A sum of squares for the transverse-field Ising model on an open chain of five sites

Each site has a spin ½ with Pauli matrices X, Y, Z, and a string is a product of these. Enclose the lowest eigenvalue E₀ of
  (a) H = Z₁Z₂ + Z₂Z₃ + Z₃Z₄ + Z₄Z₅ − X₁ − X₂ − X₃ − X₄ − X₅
  (b) H = −4Z₁Z₂ − Z₂Z₃ − Z₃Z₄ − 4Z₄Z₅ − 3X₁ − 3X₂ − X₃ − 3X₄ − 3X₅

Bounds are rounded outwards (lower ones down, upper ones up). Unless stated otherwise, percentages come from the rounded numbers as printed.

(a) Giving each term its own lowest eigenvalue, E₀ ≥ −9. The aim is to write the energy as a constant plus squares A†A, whose means cannot be negative. H is unchanged by the site permutation (1 5)(2 4). Average the ground state over the group that this generates, and write ≃ between operators that then have equal means. Then H ≃ 2Z₁Z₂ + 2Z₂Z₃ − 2X₁ − 2X₂ − X₃. In A†A, two strings with real coefficients leave a cross term only if they commute, and a relative factor i reverses that. Take
  A₁ = 2Z₂Z₃ + X₂ − 2iY₂Z₃ + Z₁Z₃
    A₁†A₁ = 10 − 8X₂ + 4Z₁Z₂ + 4Z₂Z₃ + 2Z₁X₂Z₃
  A₂ = 2 + 3Z₂Z₃ − 2iZ₂Y₃
    A₂†A₂ = 17 + 12Z₂Z₃ − 12X₃
  A₃ = 4 + 9Z₁Z₂ − 8iY₁Z₂ − 2iY₂Z₃
    A₃†A₃ = 165 + 72Z₁Z₂ − 144X₁ − 36Z₁X₂Z₃
Let W = 18A₁†A₁ + 6A₂†A₂ + A₃†A₃, and compare it with the energy term by term:
operator | coefficient in W | in 72H
Z₁Z₂ | 18·4 + 72 = 144 | 144
Z₂Z₃ | 18·4 + 6·12 = 144 | 144
X₁ | −144 | −144
X₂ | 18·(−8) = −144 | −144
X₃ | 6·(−12) = −72 | −72
Z₁X₂Z₃ | 18·2 − 36 = 0 | 0
1 | 18·10 + 6·17 + 165 = 447 | 0
So 72H ≃ W − 447. As ⟨W⟩ ≥ 0, E₀ ≥ −149/24 ≥ −6.2084.

For an upper bound, start from the state with X₁ = X₂ = X₃ = X₄ = X₅ = 1. With c = cos θ and s = sin θ, U = exp(iθG/2) has U†PU = cP + i·sPG if P anticommutes with G. Apply U in turn for
  G = Z₃Y₄, c₁ = 15/17, s₁ = −8/17
  G = Z₄Y₅, c₂ = 15/17, s₂ = −8/17
  G = Y₂Z₃, c₃ = 15/17, s₃ = −8/17
  G = Y₁Z₂, c₄ = 15/17, s₄ = −8/17
Only products of the fixed strings have nonzero means in the starting state, so ⟨Z₁Z₂⟩ = s₄ = −8/17, ⟨Z₂Z₃⟩ = s₃ = −8/17, ⟨Z₃Z₄⟩ = s₁ = −8/17, ⟨Z₄Z₅⟩ = s₂ = −8/17, ⟨X₁⟩ = c₄ = 15/17, ⟨X₂⟩ = c₃c₄ = 225/289, ⟨X₃⟩ = c₁c₃ = 225/289, ⟨X₄⟩ = c₁c₂ = 225/289, ⟨X₅⟩ = c₂ = 15/17. This gives ⟨H⟩ = −8/17 − 8/17 − 8/17 − 8/17 − 15/17 − 225/289 − 225/289 − 225/289 − 15/17 = −1729/289 ≤ −5.9826.

Hence −6.2084 ≤ E₀ ≤ −5.9826, a gap of 3.8% of the trial energy's depth below the spectrum's mean (at 0). Numerically (uncertified) E₀ ≈ −6.0267, so the lower bound has 80% of the slack. Of the unrounded lower bound's slack in the ground state, in shares rounded to add up, the squares in turn hold 10%, 79%, 11%.

(b) Term by term, E₀ ≥ −23. Average as before. Then H ≃ −8Z₁Z₂ − 2Z₂Z₃ − 6X₁ − 6X₂ − X₃. Take
  A₁ = 3 − 2Z₂Z₃ − 3X₃
    A₁² = 22 − 12Z₂Z₃ − 18X₃
  A₂ = 5 − 6X₂ − 3iY₁Z₂ − 2iY₂Z₃
    A₂†A₂ = 74 − 60X₂ + 36Y₁Y₂ − 24Z₂Z₃
  A₃ = 8Z₄ − 9Z₅ − 3iY₄ + 6iY₅
    A₃†A₃ = 190 − 144Z₄Z₅ − 48X₄ − 108X₅ − 36Y₄Y₅ ≃ 190 − 144Z₁Z₂ − 48X₂ − 108X₁ − 36Y₁Y₂
Let W = A₁² + A₂†A₂ + A₃†A₃:
operator | in W | in 18H
Z₁Z₂ | −144 | −144
Z₂Z₃ | −12 − 24 = −36 | −36
X₁ | −108 | −108
X₂ | −60 − 48 = −108 | −108
X₃ | −18 | −18
Y₁Y₂ | 36 − 36 = 0 | 0
1 | 22 + 74 + 190 = 286 | 0
So 18H ≃ W − 286. Thus E₀ ≥ −143/9 ≥ −15.8889.

For an upper bound, start from the state with X₁ = X₂ = X₃ = X₄ = X₅ = 1. Apply U in turn for
  G = Y₄Z₅, c₁ = 4/5, s₁ = 3/5
  G = Z₁Y₂, c₂ = 4/5, s₂ = 3/5
  G = Z₂Y₃, c₃ = 24/25, s₃ = 7/25
  G = Y₃Z₄, c₄ = 24/25, s₄ = 7/25
Then ⟨Z₁Z₂⟩ = s₂ = 3/5, ⟨Z₂Z₃⟩ = s₃c₄ = 168/625, ⟨Z₃Z₄⟩ = c₃s₄ = 168/625, ⟨Z₄Z₅⟩ = s₁ = 3/5, ⟨X₁⟩ = c₂ = 4/5, ⟨X₂⟩ = c₂c₃ = 96/125, ⟨X₃⟩ = c₃c₄ = 576/625, ⟨X₄⟩ = c₁c₄ = 96/125, ⟨X₅⟩ = c₁ = 4/5. This gives ⟨H⟩ = −4·(3/5) − 168/625 − 168/625 − 4·(3/5) − 3·(4/5) − 3·(96/125) − 576/625 − 3·(96/125) − 3·(4/5) = −15.6672.

Hence −15.8889 ≤ E₀ ≤ −15.6672, a gap of 1.4% of the trial energy's depth below the spectrum's mean (at 0). Numerically E₀ ≈ −15.7500, so the lower bound has 63% of the slack. The squares hold 84%, 4%, 12%.